Ising model on the square lattice of alternating rows, with J₁, J₁′, J₁″, W and h

The infinite square lattice of alternating rows consists of the integer points (x, y), of type A for even y and B for odd y, with metric R² = x² + y². Each site has a spin σ = ±1, and H = Σ J σᵢσⱼ + Σ W σᵢσⱼσₖ − Σ h σᵢ, counting each pair once, with couplings labelled by symmetry class. W acts on every image of the right triangle (0,0), (1,0), (0,1) (2 per site).

class | R² | example | pairs per site
1 | 1 | (0,0) to (0,1), A–B | 1
1′ | 1 | (0,0) to (1,0), A–A | 1/2
1″ | 1 | (0,1) to (1,1), B–B | 1/2

Bound the ground-state energy per site, E₀, for (J₁, J₁′, J₁″, W, h) = (6, 2, 4, −2, 13), (−5, 2, −1, 2, 9) and (−5, 5, 3, 1, 3).

With spatial averages M = ⟨σ⟩, C = ⟨σᵢσⱼ⟩ and T = ⟨σᵢσⱼσₖ⟩, the energy per site is E = J₁C₁ + (1/2)J₁′C₁′ + (1/2)J₁″C₁″ + 2WT − (1/2)hM_A − (1/2)hM_B. An inequality that holds in every state of a small cluster can be averaged over all the cluster's symmetry images. That makes it a linear constraint on these moments in any configuration, periodic or not. Below, a, b, c, … are the values on a cluster's sites, in order, and brackets give the classes of their pairs. Each step adds a constraint that the last optimum violates, and minimizes E again. The steps were picked from a wider search, with the final certificate known.

For (6, 2, 4, −2, 13), E = −(13/2)M_A − (13/2)M_B + 6C₁ + C₁′ + 2C₁″ − 4T. Term by term, E ≥ −26 at the moments (M_A, M_B, C₁, C₁′, C₁″, T) = (1, 1, −1, −1, −1, 1).
On the pair a (0,0), b (0,1) [types AB; in class 1], L₁ = ⟨(1−a)(1−b)⟩ = 1 − M_A − M_B + C₁ ≥ 0. It was −2 at the last optimum; now linear programming gives E ≥ −14 at (1, 1, 1, −1, −1, 1).
On (0,0), (1,0) [types AA; in class 1′], L₂ = ⟨(1−a)(1−b)⟩ = 1 − 2M_A + C₁′ ≥ 0. It was −2; now E ≥ −27/2 at (0, 1, 0, −1, −1, 1).
On (0,1), (1,1) [types BB; in class 1″], L₃ = ⟨(1−a)(1−b)⟩ = 1 − 2M_B + C₁″ ≥ 0. It was −2; now E ≥ −13 at (0, 0, −1, −1, −1, 1).
On the right triangle a (0,0), b (1,0), c (0,1) [types AAB; ac in class 1; abc in T], ⟨(1−a)(1−b)(1−c) + (1+a)(1−b)(1+c)⟩ = 2 − 2M_A + 2C₁ − 2T, so L₄ = 1 − M_A + C₁ − T ≥ 0. It was −1; now E ≥ −19/2 at (0, 1, 0, −1, 1, 1).
On (0,0), (1,0), (0,1) [types AAB; ab in class 1′; abc in T], ⟨(1−a)(1−b)(1−c) + (1+a)(1+b)(1−c)⟩ = 2 − 2M_B + 2C₁′ − 2T, so L₅ = 1 − M_B + C₁′ − T ≥ 0. It was −2; now E ≥ −9 at (0, 0, −1, −1, −1, 0).
The certificate is E + 9 = (9/4)L₁ + (1/4)L₂ + 2L₃ + (15/4)L₄ + (1/4)L₅ + (1/2)(1 + C₁′), in which no term is negative. From above, a search of periodic cells suggests σ = −1 only where x + y ≡ 0 mod 2 (4-site cell). Per cell 4 of 4, 2 of 2 and 2 of 2 pairs are antiparallel, which matches the optimum, so E₀ = −9.
Relative to the ordering energy (a uniformly random configuration’s energy minus this one’s), 9, the gap went 189%, 56%, 50%, 44%, 5.6%, 0, and dropping one constraint reopens it to 33% (L₁), 5.6% (L₂), 33% (L₃), 37% (L₄) or 5.6% (L₅). For general couplings the multipliers are (2J₁ − 2J₁″ + 4W + h)/4 on L₁, (h − 2J₁)/4 on L₂, J₁″/2 on L₃, (2J₁ + 2J₁″ − 4W − h)/4 on L₄, (h − 2J₁ − 2J₁″ − 4W)/4 on L₅ and (2J₁ + J₁′ + J₁″ + 2W − h)/2 on (1 + C₁′). Varying W alone, the proof holds for −5/2 ≤ W ≤ −7/4. Below −5/2 the structure is beaten by σ = +1 everywhere, with moments (1, 1, 1, 1, 1, 1).

For (−5, 2, −1, 2, 9), E = −(9/2)M_A − (9/2)M_B − 5C₁ + C₁′ − (1/2)C₁″ + 4T. With L₁ to L₅, E ≥ −35/2 at (1, 1, 1, 1, 1, −1).
On the sites of L₄, ⟨(1−a)(1−b)(1+c) + (1+a)(1−b)(1−c)⟩ = 2 − 2M_A − 2C₁ + 2T, so L₆ = 1 − M_A − C₁ + T ≥ 0. It was −2; now E ≥ −21/2 at (−1, 1, 1, −1, 1, −1).
On the sites of L₁, L₇ = ⟨(1+a)(1−b)⟩ = 1 + M_A − M_B − C₁ ≥ 0. It was −2; now E ≥ −10 at (0, 1, 0, −1, 1, −1).
The certificate is E + 10 = (3/4)L₅ + (19/4)L₆ + (1/4)L₇ + (7/2)(1 − M_B) + (1/4)(1 + C₁′) + (1/2)(1 − C₁″). Take σ = −1 only where 2x + y ≡ 0 mod 4 (4-site cell). Per cell 2 of 4, 2 of 2 and 0 of 2 pairs are antiparallel, which matches the optimum, so E₀ = −10.
Relative to the ordering energy, 10, the gap went 75%, 5.0%, 0, and dropping one constraint reopens it to 75% (L₆) or 5.0% (L₇). Dropping just L₅ costs nothing. The simpler choice of σ = +1 everywhere has moments (1, 1, 1, 1, 1, 1), so the certificate's nonzero term is 1 + C₁′ = 2, and it lies (1/4)·2 = 1/2 above the lower bound.

For (−5, 5, 3, 1, 3), E = −(3/2)M_A − (3/2)M_B − 5C₁ + (5/2)C₁′ + (3/2)C₁″ + 2T. With L₁ to L₇, E ≥ −9 at (0, 0, 1, −1, −1, 0).
The certificate is E + 9 = (1/2)L₃ + 2L₆ + (1/2)L₇ + (5/2)(1 − C₁) + (5/2)(1 + C₁′) + (1 + C₁″). Take σ = −1 only where x ≡ 0 mod 2 (4-site cell). Per cell 0 of 4, 2 of 2 and 2 of 2 pairs are antiparallel, which matches the optimum, so E₀ = −9.
Relative to the ordering energy, 9, dropping one constraint reopens the gap to 22% (L₆) or 5.6% (L₇). Dropping just L₃ costs nothing. As M_A = −(1/2)L₃ + L₇ − (1 − C₁) + (1/2)(1 + C₁″), any configuration within ε of E₀ has −ε ≤ M_A ≤ 2ε.

The searches whose results were kept took 0.5 s.